# What squares of pair operators can't prove: 4 electrons in 4 orbitals of fulminic acid

Fulminic acid (CHNO, SMILES C#[N+][O-]). It lies along z. Bond lengths in Å: C–N 1.15; N–O 1.18. We keep 4 electrons in 4 localized RHF/cc-pVDZ orbitals, and freeze the other 18. Filled in the mean field: 1 = πx(C–N), 2 = πy(C–N). Empty: 3 = πy*(C–N–O), 4 = πx*(C–N–O).

H = Σ h_pq E_pq + ½ Σ (pq|rs) (E_pq E_rs − δ_qr E_ps), where E_pq = a†_p↑ a_q↑ + a†_p↓ a_q↓. It is defined by these rounded integrals, in units of 5 millihartree, with h_pq = h_qp and (pq|rs) = (qp|rs) = (rs|pq). Any others are zero.
h11 = −420, h22 = −420, h33 = −314, h44 = −314, h14 = 26, h23 = 26
(11|11) = 109, (11|22) = 100, (11|33) = 96, (11|44) = 103, (22|22) = 109, (22|33) = 103, (22|44) = 96, (33|33) = 105, (33|44) = 97, (44|44) = 105
(12|12) = 4, (13|13) = 3, (14|14) = 28, (23|23) = 28, (24|24) = 3, (34|34) = 4
(11|14) = −10, (11|23) = −9, (22|14) = −9, (22|23) = −10, (33|14) = −8, (33|23) = −8, (44|14) = −8, (44|23) = −8
(12|13) = −1, (12|24) = −1, (12|34) = 4, (13|24) = 3, (14|23) = 23

Proved bounds are rounded outwards, and gaps and percentages come from the printed numbers. Means, estimates and other approximate numbers below are rounded one at a time, so a list of them can miss its exact total in the last digit, and one that shows as zero may just be small.

A lower bound L on the lowest energy E of 4 electrons is proved by writing H − L as a sum of squares |A|² = A†A, plus terms that vanish for 4 electrons. Suppose that each A is a linear combination of annihilators and products of two annihilators, or is the adjoint of one. These are the D and Q conditions on the two-electron density matrix. How high can L be? It can't exceed the mean of H under any linear rule for taking means that gives 1 the mean 1, those vanishing terms the mean 0, and each such square a nonnegative mean, even if no state has those means. The aim is to build such a rule by hand, with as low an energy as possible, and then to find a square of another type that rules it out.

## How pairs couple

The mean-field determinant Φ = |2200⟩ has the energy −2·420 − 2·420 + 109 + 109 + 4·100 − 2·4 = −1070. Let P_pp = a_p↓ a_p↑ and P_pq = a_q↓ a_p↑ + a_p↓ a_q↑ remove singlet pairs, and let R_pq = (√2 a_q↑ a_p↑, a_q↓ a_p↑ + a_q↑ a_p↓, √2 a_q↓ a_p↓) remove a triplet pair. Write P12 for P_pq with p = 1 and q = 2, and so on. Each of these operators with p ≠ q is √2 times a normalized one.

H moves a normalized pair from the filled orbitals i, j to the empty orbitals a, b with the amplitude (ia|jb) + (ib|ja) for a singlet and (ia|jb) − (ib|ja) for a triplet, except that each doubly occupied orbital brings a factor 1/√2. Where that factor occurs once, we use 0.7, which keeps the numbers rational and just shrinks that excitation by 1%.

| singlet from | to 33 | to 34 | to 44 |
| --- | --- | --- | --- |
| 11 | 3 | 0 | 28 |
| 12 | 0 | 26 | 0 |
| 22 | 28 | 0 | 3 |

| triplet from | to 34 |
| --- | --- |
| 12 | −20 |

## A density matrix that no state has

In a real state, each excitation with the amplitude t has to be paid for with a probability t² of being excited. But pair operators can't tell whether several excitations share the same probability. Choose some filled orbitals and as many empty ones, and let Ω be Φ with all the electrons of the first moved into the second. Match the pairs in the first set one-to-one with those in the second, singlets with singlets and triplets with triplets, and let χ be the sum of those pair excitations of Φ, each with the sign that lowers the energy. Then take means with
ρ = (|Φ⟩⟨Φ| + t |χ⟩⟨Φ| + t |Φ⟩⟨χ| + t² |Ω⟩⟨Ω|)/(1 + t²).
With two or more orbitals in each set, this isn't a positive operator. But if A removes two electrons, with the vectors of coefficients x on the chosen filled pairs and y on the chosen empty ones, then |AΦ| ≥ |x|, |AΩ| ≥ |y| and |⟨Aχ|AΦ⟩| ≤ |x||y|. So the mean of |A|² is at least (|x| − t|y|)²/(1 + t²) ≥ 0. The same holds if A adds two, with x and y exchanged, and operators that add or remove one electron don't see χ at all. With v = −⟨χ|H|Φ⟩, which is the sum of the sizes of the matched amplitudes with each triplet counted three times, and Δ for the energy of Ω above Φ, the mean of H lies (2tv − t²Δ)/(1 + t²) below that in Φ. The best t makes this √(Δ²/4 + v²) − Δ/2. Of the choices that empty just one orbital, the table has only the main ones.

| emptied | filled | v for the best matching | Δ | lowering |
| --- | --- | --- | --- | --- |
| 1 | 4 | 28 | 194 | 3.96 |
| 2 | 3 | 28 | 194 | 3.96 |
| 12 | 34 | 28 + 26 + 28 + 3·20 = 142 | 404 | 44.92 |

The best choice has Ω = |0022⟩ and
χ = (−P44†P11 − 0.5 P34†P12 − P33†P22 + 0.5 R34†·R12) Φ.
The best t is the unrounded lowering divided by v, so take t = 0.32. The mean of H is then −1070 − 49.5104/1.1024 ≤ −1114.91, and no proof from these squares can give a higher L.

For comparison, diagonalizing gives E ≈ −1082.49, and solving the semidefinite program shows that the best such proof gives L ≈ −1115.02 (both computed, not proved). So the true correlation energy is about 12.49, these squares allow 45.02, and ρ accounts for 99.7% of the difference.

## Looking for a square that it makes negative

The flaw in ρ is that one rare event, Ω, supports many excitations at once. An operator that undoes one electron's excitation can see that, because it meets every pair excitation that this electron is part of. So try squares of A + Σ c B, where A is E_ia, or the spin vector S_ia = ½ a_i† σ a_a with σ the Pauli matrices, and each B is an excitation E_bj or S_bj. Here i and j are among the orbitals that Ω empties, and a and b among those that it fills. Leaving out the factor 1/(1 + t²), the mean of |E_ia|² is 2t², from Ω, that of |E_bj|² is 2, from Φ, and that of E_ia†E_bj is t m, where m = ⟨χ|E_ai E_bj|Φ⟩. Different B have no cross terms. The best coefficients are therefore c = −t m/2, and leave (2 − Σ m²/2) t². For spin vectors, with m = ⟨χ|S_ai·S_bj|Φ⟩, each 2 becomes 1.5.

| A | m | lowest mean, divided by t² |
| --- | --- | --- |
| E14 | −2 with E41, −4 with E32 | −8.00 |
| E23 | −4 with E41, −2 with E32 | −8.00 |

The lowest mean is exactly zero for the other choices of A, which are E13, E24, S13, S14, S23 and S24.

So ρ fails the G condition. Take the square |E14 + 0.32 E41 + 0.64 E32|². Its values in Φ, between Φ and χ, and in Ω are 1.024, −3.2 and 2, so its mean is
(1.024 − 6.4 t + 2 t²)/(1 + t²) ≈ −0.74.
A square can't have a negative mean in any state, so no state, pure or mixed, has the one- and two-electron density matrices of ρ.

## What such squares add to the proof

A square can raise L only if it is negative under every rule that reaches L, and it stays useful in a tight proof only if it is nearly zero in the true ground state. These can pull apart, so beside each of the most negative ones, up to five in all, try the same operators with the coefficients that make it smallest in the ground state. The last column is the rise in the best L when that one square is allowed too (computed, not proved).

| operator to square | mean with ρ | mean in the ground state | rise in L |
| --- | --- | --- | --- |
| E14 + 0.32 E41 + 0.64 E32 | −0.743 | 0.611 | 7.36 |
| E14 + 0.11 E41 + 0.13 E32 | −0.191 | 0.002 | 9.82 |
| E23 + 0.64 E41 + 0.32 E32 | −0.743 | 0.611 | 7.36 |
| E23 + 0.13 E41 + 0.11 E32 | −0.191 | 0.002 | 9.82 |

## Result

It is proved that squares of pair operators alone can't give a bound above −1114.91 for this Hamiltonian, which is about 162 millihartree below the computed E. With all the squares in the last table they would give about −1099.41, and with every square of a one-electron operator (the full G condition) about −1082.82.

# The same method for one B–C π bond and one C–C π bond of the molecule C=C=BS

The molecule C₂H₃BS (SMILES C=C=BS, with its heavy atoms numbered from the left). It lies in the xy plane. Bond lengths in Å: C1–C2 1.31; C2–B 1.36. We keep 4 electrons in 4 localized RHF/cc-pVDZ orbitals, and freeze the other 32. Filled in the mean field: 1 = πz(C1–C2), 2 = π(C2–B). Empty: 3 = πz*(C1–C2), 4 = π*(C2–B).

H = Σ h_pq E_pq + ½ Σ (pq|rs) (E_pq E_rs − δ_qr E_ps), where E_pq = a†_p↑ a_q↑ + a†_p↓ a_q↓. It is defined by these rounded integrals, in units of 5 millihartree, with h_pq = h_qp and (pq|rs) = (qp|rs) = (rs|pq). Any others are zero.
h11 = −300, h22 = −289, h33 = −238, h44 = −220, h13 = 36, h24 = −40
(11|11) = 86, (11|22) = 69, (11|33) = 91, (11|44) = 69, (22|22) = 86, (22|33) = 70, (22|44) = 86, (33|33) = 103, (33|44) = 71, (44|44) = 92
(12|12) = 2, (13|13) = 26, (14|14) = 2, (23|23) = 2, (24|24) = 24, (34|34) = 2
(11|13) = −3, (11|24) = 17, (22|13) = −17, (22|24) = 8, (33|24) = 20, (44|13) = −17, (44|24) = 6
(12|14) = 1, (12|23) = −2, (12|34) = −2, (13|24) = −6, (14|23) = −1, (14|34) = −1, (23|34) = 2

A lower bound L on the lowest energy E of 4 electrons is proved by writing H − L as a sum of squares |A|² = A†A, plus terms that vanish for 4 electrons. Suppose that each A is a linear combination of annihilators and products of two annihilators, or is the adjoint of one.

## How pairs couple

The mean-field determinant Φ = |2200⟩ has the energy −2·300 − 2·289 + 86 + 86 + 4·69 − 2·2 = −734.

| singlet from | to 33 | to 34 | to 44 |
| --- | --- | --- | --- |
| 11 | 26 | 0 | 2 |
| 12 | 0 | −7 | 0 |
| 22 | 2 | 0 | 24 |

| triplet from | to 34 |
| --- | --- |
| 12 | −5 |

## A density matrix that no state has

Of the choices that empty just one orbital, the table has only the main ones.

| emptied | filled | v for the best matching | Δ | lowering |
| --- | --- | --- | --- | --- |
| 1 | 3 | 26 | 145 | 4.52 |
| 2 | 4 | 24 | 144 | 3.89 |
| 12 | 34 | 26 + 7 + 24 + 3·5 = 72 | 293 | 16.74 |

The best choice has Ω = |0022⟩ and
χ = (−P33†P11 + 0.5 P34†P12 − P44†P22 + 0.5 R34†·R12) Φ.
The best t is the unrounded lowering divided by v, so take t = 0.23. The mean of H is then −734 − 17.6203/1.0529 ≤ −750.73, and no proof from these squares can give a higher L.

For comparison, diagonalizing gives E ≈ −742.86, and solving the semidefinite program shows that the best such proof gives L ≈ −753.28 (both computed, not proved). So the true correlation energy is about 8.86, these squares allow 19.28, and ρ accounts for 76% of the difference.

## Looking for a square that it makes negative

| A | m | lowest mean, divided by t² |
| --- | --- | --- |
| E13 | −2 with E31, 4 with E42 | −8.00 |
| E24 | 4 with E31, −2 with E42 | −8.00 |

The lowest mean is exactly zero for the other choices of A, which are E14, E23, S13, S14, S23 and S24.

So ρ fails the G condition. Take the square |E13 + 0.23 E31 − 0.46 E42|². Its values in Φ, between Φ and χ, and in Ω are 0.529, −2.3 and 2, so its mean is
(0.529 − 4.6 t + 2 t²)/(1 + t²) ≈ −0.40.
A square can't have a negative mean in any state, so no state, pure or mixed, has the one- and two-electron density matrices of ρ.

## What such squares add to the proof

The last column is the rise in the best L when that one square is allowed too (computed, not proved).

| operator to square | mean with ρ | mean in the ground state | rise in L |
| --- | --- | --- | --- |
| E13 + 0.23 E31 − 0.46 E42 | −0.402 | 0.355 | 0.44 |
| E13 + 0.17 E31 − 0.04 E42 | −0.060 | 0.000 | 4.24 |
| E24 − 0.46 E31 + 0.23 E42 | −0.402 | 0.357 | 0.43 |
| E24 − 0.04 E31 + 0.16 E42 | −0.058 | 0.001 | 3.81 |

## Result

It is proved that squares of pair operators alone can't give a bound above −750.73 for this Hamiltonian, which is about 39 millihartree below the computed E. With all the squares in the last table they would give about −746.46, and with every square of a one-electron operator (the full G condition) about −743.12.

# The same method for one Si=N bond and one lone pair of the molecule CC1CN=[SiH]1

The molecule C₃H₇NSi (SMILES CC1CN=[SiH]1, with its heavy atoms numbered from the left). Bond lengths in Å: N–Si 1.65. We keep 6 electrons in 5 localized RHF/6-31G orbitals, and freeze the other 40. Filled in the mean field: 1 = σ(N–Si), 2 = sp(N), 3 = π(N–Si). Empty: 4 = π*(N–Si), 5 = σ*(N–Si).

H = Σ h_pq E_pq + ½ Σ (pq|rs) (E_pq E_rs − δ_qr E_ps), where E_pq = a†_p↑ a_q↑ + a†_p↓ a_q↓. It is defined by these rounded integrals, in units of 10 millihartree, with h_pq = h_qp and (pq|rs) = (qp|rs) = (rs|pq). Any others are zero.
h11 = −341, h22 = −310, h33 = −255, h44 = −213, h55 = −205, h12 = −21, h15 = −51, h25 = −5, h34 = −65
(11|11) = 70, (11|22) = 50, (11|33) = 48, (11|44) = 43, (11|55) = 52, (22|22) = 75, (22|33) = 46, (22|44) = 41, (22|55) = 41, (33|33) = 43, (33|44) = 39, (33|55) = 39, (44|44) = 39, (44|55) = 38, (55|55) = 44
(12|12) = 3, (13|13) = 6, (14|14) = 2, (15|15) = 12, (23|23) = 4, (24|24) = 4, (25|25) = 2, (34|34) = 13, (35|35) = 2, (45|45) = 3
(11|12) = 1, (11|15) = 12, (11|25) = 3, (11|34) = 11, (22|12) = 4, (22|15) = 13, (22|25) = −1, (22|34) = 19, (33|12) = 1, (33|15) = 7, (33|25) = 1, (33|34) = 10, (44|12) = 1, (44|15) = 5, (44|25) = 1, (44|34) = 6, (55|12) = 1, (55|15) = 6, (55|25) = 2, (55|34) = 5
(12|15) = 2, (12|25) = 1, (12|34) = 2, (13|14) = 2, (13|23) = 2, (13|24) = 3, (13|45) = 3, (14|23) = 2, (14|24) = 1, (14|35) = 2, (14|45) = 1, (15|34) = 9, (23|24) = 4, (23|35) = 1, (23|45) = 1, (24|45) = 1, (25|34) = −1

A lower bound L on the lowest energy E of 6 electrons is proved by writing H − L as a sum of squares |A|² = A†A, plus terms that vanish for 6 electrons. Suppose that each A is a linear combination of annihilators and products of two annihilators, or is the adjoint of one.

## How pairs couple

The mean-field determinant Φ = |22200⟩ has the energy −2·341 − 2·310 − 2·255 + 70 + 75 + 43 + 4·50 + 4·48 + 4·46 − 2·3 − 2·6 − 2·4 = −1074.

| singlet from | to 44 | to 45 | to 55 |
| --- | --- | --- | --- |
| 11 | 2 | 0 | 12 |
| 12 | 1.4 | 0 | 0 |
| 13 | 0 | 11 | 0 |
| 22 | 4 | 0 | 2 |
| 23 | 0 | −1 | 0 |
| 33 | 13 | 0 | 2 |

| triplet from | to 45 |
| --- | --- |
| 12 | 0 |
| 13 | −7 |
| 23 | 1 |

## A density matrix that no state has

Of the choices that empty just one orbital, the table has only the main ones.

| emptied | filled | v for the best matching | Δ | lowering |
| --- | --- | --- | --- | --- |
| 3 | 4 | 13 | 48 | 3.29 |
| 12 | 45 | 12 + 4 = 16 | 282 | 0.90 |
| 13 | 45 | 12 + 11 + 13 + 3·7 = 57 | 238 | 12.95 |
| 23 | 45 | 2 + 1 + 13 + 3·1 = 19 | 207 | 1.73 |

The best choice has Ω = |02022⟩ and
χ = (−P55†P11 − 0.5 P45†P13 − P44†P33 + 0.5 R45†·R13) Φ.
The best t is the unrounded lowering divided by v, so take t = 0.23. The mean of H is then −1074 − 13.6298/1.0529 ≤ −1086.94, and no proof from these squares can give a higher L.

For comparison, diagonalizing gives E ≈ −1079.53, and solving the semidefinite program shows that the best such proof gives L ≈ −1088.36 (both computed, not proved). So the true correlation energy is about 5.53, these squares allow 14.36, and ρ accounts for 84% of the difference.

## Looking for a square that it makes negative

| A | m | lowest mean, divided by t² |
| --- | --- | --- |
| E15 | −2 with E51, −4 with E43 | −8.00 |
| E34 | −4 with E51, −2 with E43 | −8.00 |

The lowest mean is exactly zero for the other choices of A, which are E14, E35, S14, S15, S34 and S35.

So ρ fails the G condition. Take the square |E15 + 0.23 E51 + 0.46 E43|². Its values in Φ, between Φ and χ, and in Ω are 0.529, −2.3 and 2, so its mean is
(0.529 − 4.6 t + 2 t²)/(1 + t²) ≈ −0.40.
A square can't have a negative mean in any state, so no state, pure or mixed, has the one- and two-electron density matrices of ρ.

## What such squares add to the proof

The last column is the rise in the best L when that one square is allowed too (computed, not proved).

| operator to square | mean with ρ | mean in the ground state | rise in L |
| --- | --- | --- | --- |
| E15 + 0.23 E51 + 0.46 E43 | −0.402 | 0.326 | 2.03 |
| E15 + 0.06 E51 + 0.09 E43 | −0.087 | 0.001 | 1.56 |
| E34 + 0.46 E51 + 0.23 E43 | −0.402 | 0.290 | 1.83 |
| E34 + 0.08 E51 + 0.22 E43 | −0.127 | 0.006 | 0.96 |

## Result

It is proved that squares of pair operators alone can't give a bound above −1086.94 for this Hamiltonian, which is about 74 millihartree below the computed E. With all the squares in the last table they would give about −1085.02, and with every square of a one-electron operator (the full G condition) about −1079.75.

# The same method for 6 electrons in 6 orbitals of the molecule CN=C=NN=N

The molecule C₂H₄N₄ (SMILES CN=C=NN=N, with its heavy atoms numbered from the left). Its heavy atoms lie in the xy plane. Bond lengths in Å: N2–C3 1.19; C3–N4 1.21. We keep 6 electrons in 6 localized RHF/6-31G* orbitals, and freeze the other 38. Filled in the mean field: 1 = σ(N2–C3), 2 = π(N2–C3), 3 = πz(N2–C3). Empty: 4 = πz*(N2–C3–N4), 5 = π*(N2–C3–N4), 6 = σ*(N2–C3). Only the repulsion integrals that round to at least 10 millihartree in size are kept, and the mean field of the others is included in h.

H = Σ h_pq E_pq + ½ Σ (pq|rs) (E_pq E_rs − δ_qr E_ps), where E_pq = a†_p↑ a_q↑ + a†_p↓ a_q↓. It is defined by these rounded integrals, in millihartree, with h_pq = h_qp and (pq|rs) = (qp|rs) = (rs|pq). Any others are zero.
h11 = −4248, h22 = −3262, h33 = −3214, h44 = −2346, h55 = −2315, h66 = −2599, h12 = −23, h15 = −1, h16 = −352, h25 = −296, h26 = 17, h34 = −326, h56 = −26
(11|11) = 825, (11|22) = 588, (11|33) = 602, (11|44) = 521, (11|55) = 521, (11|66) = 766, (22|22) = 602, (22|33) = 523, (22|44) = 430, (22|55) = 443, (22|66) = 582, (33|33) = 565, (33|44) = 463, (33|55) = 426, (33|66) = 590, (44|44) = 511, (44|55) = 480, (44|66) = 540, (55|55) = 532, (55|66) = 537, (66|66) = 774
(12|12) = 82, (13|13) = 89, (14|14) = 28, (15|15) = 32, (16|16) = 151, (23|23) = 30, (24|24) = 19, (25|25) = 93, (26|26) = 45, (34|34) = 114, (35|35) = 11, (36|36) = 36, (45|45) = 20, (46|46) = 45, (56|56) = 45
(11|12) = 34, (11|15) = 12, (11|16) = 64, (11|25) = 37, (11|26) = −20, (11|34) = 38, (11|56) = −33, (22|12) = −21, (22|15) = −28, (22|16) = 78, (22|25) = 99, (22|34) = 89, (33|16) = 74, (33|25) = 61, (33|34) = 84, (33|56) = −12, (44|12) = 21, (44|16) = −17, (44|25) = −15, (44|26) = −21, (44|34) = −24, (44|56) = −13, (55|12) = 16, (55|16) = −32, (55|25) = −32, (55|26) = −29, (55|34) = −32, (55|56) = −15, (66|12) = 45, (66|16) = 59, (66|25) = 31, (66|26) = −11, (66|34) = 37, (66|56) = −18
(12|16) = −23, (12|25) = −44, (12|34) = −27, (12|56) = 39, (13|23) = −11, (13|24) = −23, (13|36) = 16, (13|46) = 54, (14|23) = −12, (14|36) = 28, (14|46) = −11, (15|16) = −21, (15|25) = −16, (15|26) = 15, (15|34) = −18, (15|56) = −18, (16|25) = 80, (16|26) = 38, (16|34) = 99, (23|24) = 13, (23|45) = 14, (24|35) = 11, (24|46) = −14, (25|26) = 29, (25|34) = 78, (25|56) = −11, (26|34) = 33

A lower bound L on the lowest energy E of 6 electrons is proved by writing H − L as a sum of squares |A|² = A†A, plus terms that vanish for 6 electrons. Suppose that each A is a linear combination of annihilators and products of two annihilators, or is the adjoint of one.

## How pairs couple

The mean-field determinant Φ = |222000⟩ has the energy −2·4248 − 2·3262 − 2·3214 + 825 + 602 + 565 + 4·588 + 4·602 + 4·523 − 2·82 − 2·89 − 2·30 = −13006.

| singlet from | to 44 | to 45 | to 46 | to 55 | to 56 | to 66 |
| --- | --- | --- | --- | --- | --- | --- |
| 11 | 28 | 0 | 0 | 32 | −29.4 | 151 |
| 12 | 0 | 0 | 0 | −22.4 | 95 | 53.2 |
| 13 | 0 | −18 | 127 | 0 | 0 | 0 |
| 22 | 19 | 0 | 0 | 93 | 40.6 | 45 |
| 23 | 0 | 89 | 33 | 0 | 0 | 0 |
| 33 | 114 | 0 | 0 | 11 | 0 | 36 |

| triplet from | to 45 | to 46 | to 56 |
| --- | --- | --- | --- |
| 12 | 0 | 0 | −65 |
| 13 | 18 | −71 | 0 |
| 23 | −67 | −33 | 0 |

## A density matrix that no state has

Of the choices that empty just one orbital, the table has only the main ones.

| emptied | filled | v for the best matching | Δ | lowering |
| --- | --- | --- | --- | --- |
| 1 | 6 | 151 | 3355 | 6.8 |
| 2 | 5 | 93 | 1306 | 6.6 |
| 3 | 4 | 114 | 1130 | 11.4 |
| 12 | 45 | 28 + 93 = 121 | 4050 | 3.6 |
| 12 | 46 | 151 + 19 = 170 | 4520 | 6.4 |
| 12 | 56 | 151 + 95 + 93 + 3·65 = 534 | 4649 | 60.5 |
| 13 | 45 | 32 + 18 + 114 + 3·18 = 218 | 3953 | 12.0 |
| 13 | 46 | 151 + 127 + 114 + 3·71 = 605 | 4469 | 80.5 |
| 13 | 56 | 151 + 11 = 162 | 4444 | 5.9 |
| 23 | 45 | 93 + 89 + 114 + 3·67 = 497 | 2984 | 80.6 |
| 23 | 46 | 45 + 33 + 114 + 3·33 = 291 | 3590 | 23.4 |
| 23 | 56 | 93 + 36 = 129 | 3653 | 4.5 |
| 123 | 456 | 151 + 95 + 127 + 93 + 89 + 114 + 3·65 + 3·71 + 3·67 = 1278 | 6311 | 249.0 |

The best choice has Ω = |000222⟩ and
χ = (−P66†P11 − 0.5 P56†P12 − 0.5 P46†P13 − P55†P22 − 0.5 P45†P23 − P44†P33 + 0.5 R56†·R12 + 0.5 R46†·R13 + 0.5 R45†·R23) Φ.
The best t is the unrounded lowering divided by v, so take t = 0.19. The mean of H is then −13006 − 257.8129/1.0361 ≤ −13254.8, and no proof from these squares can give a higher L.

For comparison, diagonalizing gives E ≈ −13068.8, and solving the semidefinite program shows that the best such proof gives L ≈ −13329.7 (both computed, not proved). So the true correlation energy is about 62.8, these squares allow 323.7, and ρ accounts for 71% of the difference.

## Looking for a square that it makes negative

| A | m | lowest mean, divided by t² |
| --- | --- | --- |
| E16 | −2 with E61, −4 with E52, −4 with E43 | −16.00 |
| E25 | −4 with E61, −2 with E52, −4 with E43 | −16.00 |
| E34 | −4 with E61, −4 with E52, −2 with E43 | −16.00 |

The lowest mean is exactly zero for the other choices of A, which are E14, E15, E24, E26, E35, E36, S14, S15, S16, S24, S25, S26, S34, S35 and S36.

So ρ fails the G condition. Take the square |E16 + 0.19 E61 + 0.38 E52 + 0.38 E43|². Its values in Φ, between Φ and χ, and in Ω are 0.6498, −3.42 and 2, so its mean is
(0.6498 − 6.84 t + 2 t²)/(1 + t²) ≈ −0.56.
A square can't have a negative mean in any state, so no state, pure or mixed, has the one- and two-electron density matrices of ρ.

## What such squares add to the proof

The last column is the rise in the best L when that one square is allowed too (computed, not proved).

| operator to square | mean with ρ | mean in the ground state | rise in L |
| --- | --- | --- | --- |
| E16 + 0.19 E61 + 0.38 E52 + 0.38 E43 | −0.557 | 0.486 | 53.2 |
| E16 + 0.04 E61 + 0.05 E52 + 0.06 E43 | −0.106 | 0.001 | 38.8 |
| E25 + 0.38 E61 + 0.19 E52 + 0.38 E43 | −0.557 | 0.432 | 40.0 |
| E25 + 0.05 E61 + 0.07 E52 + 0.09 E43 | −0.157 | 0.006 | 3.3 |
| E34 + 0.38 E61 + 0.38 E52 + 0.19 E43 | −0.557 | 0.415 | 53.3 |
| E34 + 0.05 E61 + 0.09 E52 + 0.08 E43 | −0.162 | 0.007 | 14.9 |

## Result

It is proved that squares of pair operators alone can't give a bound above −13254.8 for this Hamiltonian, which is about 186 millihartree below the computed E. With all the squares in the last table they would give about −13239.3, and with every square of a one-electron operator (the full G condition) about −13071.9.